A two-dimensional donor in a half disc with a Robin wall: local-energy bounds

In effective atomic units, H = −½∇² − 1/r acts in the 2D continuum region r < 3, 0 < φ < π, with ∂ψ/∂r = −½ψ at r = 3 and ψ = 0 on the flat part of the boundary. Bound E, the lowest level with the angular factor sin φ, from both sides. Levels are counted within that sector.

Bounds are rounded outwards (lower ones down, upper ones up). Gaps come from the printed numbers.

The angular factor is an eigenfunction of the angular Laplacian with eigenvalue −1. Put r = 3x and write the radial function as r f(x). On 0 < x < 1,
  Hf = [−x f″ − 3f′ − 6f]/(18x).
The boundary condition is f′(1) = −(5/2)f(1). If f > 0 inside, E lies between the extremes of the local energy e = Hf/f (Barta). For e to stay finite, f needs f′(0) = −2f(0) (the cusp).

For f = a₀ + a₁x + a₂x² that means 2a₀ + a₁ = 0 and 5a₀ + 7a₁ + 9a₂ = 0, so f = 1 − 2x + x². It has a multiple zero at an end, and gives no two-sided bound.

Degree 4 allows:
  f = 19 − 38x + 33x² − 15x³ + 3x⁴,
  f′ = −38 + 66x − 45x² + 12x³,
  f″ = 66 − 90x + 36x²,
  18x·Hf = −36x + 27x² + 18x³ − 18x⁴,
  e = (−4 + 3x + 2x² − 2x³)/(38 − 76x + 66x² − 30x³ + 6x⁴).
Expand both polynomials in x^j(1 − x)^(4 − j):
j | numerator | denominator | ratio
0 | −4 | 38 | −0.105
1 | −13 | 76 | −0.171
2 | −13 | 66 | −0.197
3 | −5 | 26 | −0.192
4 | −1 | 4 | −0.250
The denominators are positive, so f has no other zero and e is a weighted mean of the ratios. Rows 4 and 0 prove −0.250 ≤ E ≤ −0.105.

Degree 7 does better:
  f = 696 − 1392x + 1338x² − 849x³ + 399x⁴ − 144x⁵ + 37x⁶ − 5x⁷,
  f′ = −1392 + 2676x − 2547x² + 1596x³ − 720x⁴ + 222x⁵ − 35x⁶,
  f″ = 2676 − 5094x + 4788x² − 2880x³ + 1110x⁴ − 210x⁵,
  18x·Hf = −2352x + 4707x² − 4482x³ + 2646x⁴ − 912x⁵ + 93x⁶ + 30x⁷,
  e = (−784 + 1569x − 1494x² + 882x³ − 304x⁴ + 31x⁵ + 10x⁶)/(4176 − 8352x + 8028x² − 5094x³ + 2394x⁴ − 864x⁵ + 222x⁶ − 30x⁷).
Expand both polynomials in x^j(1 − x)^(7 − j):
j | numerator | denominator | ratio
0 | −784 | 4176 | −0.187739
1 | −3919 | 20880 | −0.187692
2 | −8544 | 45612 | −0.187319
3 | −10493 | 55926 | −0.187623
4 | −7776 | 41418 | −0.187744
5 | −3458 | 18450 | −0.187425
6 | −856 | 4560 | −0.187719
7 | −90 | 480 | −0.187500
Rows 4 and 2, rounded outwards, prove −0.187745 ≤ E ≤ −0.187319. Subdivision sharpens that to −0.187740 ≤ E ≤ −0.187500, with e least at x = 0.

The next level in the sector is Δ ≈ 1.12 higher. Polynomials fitted to flatten e about a numerical solution's energy, checked exactly, give:
degree | lower | upper | gap/Δ | seconds
4 | −0.202 | −0.170 | 0.029 | 0.007
6 | −0.18773 | −0.18743 | 2.7e-4 | 0.01
8 | −0.1875819 | −0.1875804 | 1.3e-6 | 0.01
10 | −0.1875811570 | −0.1875811530 | 3.6e-9 | 0.02

At E ≈ −0.1876 the eigenfunction's series begins 1 − 2x + 1.92x² − 1.22x³ + 0.575x⁴ − 0.216x⁵, and f/696 begins 1 − 2x + 1.92x² − 1.22x³ + 0.573x⁴ − 0.207x⁵. The printed f of degree 7 has ⟨r⟩ ≈ 1.913, against 1.913 for the eigenfunction (both uncertified). Its bounds are 2.1e-4 Δ apart, while its mean energy agrees with E to 1e-8 Δ.

The sector's lowest level of H + g/r is concave in g, with slope ⟨1/r⟩. Local-energy bounds put it above −0.1267 at g = 0.1, above −0.2502 at g = −0.1 and below −0.1875 at g = 0. The two chords give 0.608 ≤ ⟨1/r⟩ ≤ 0.627.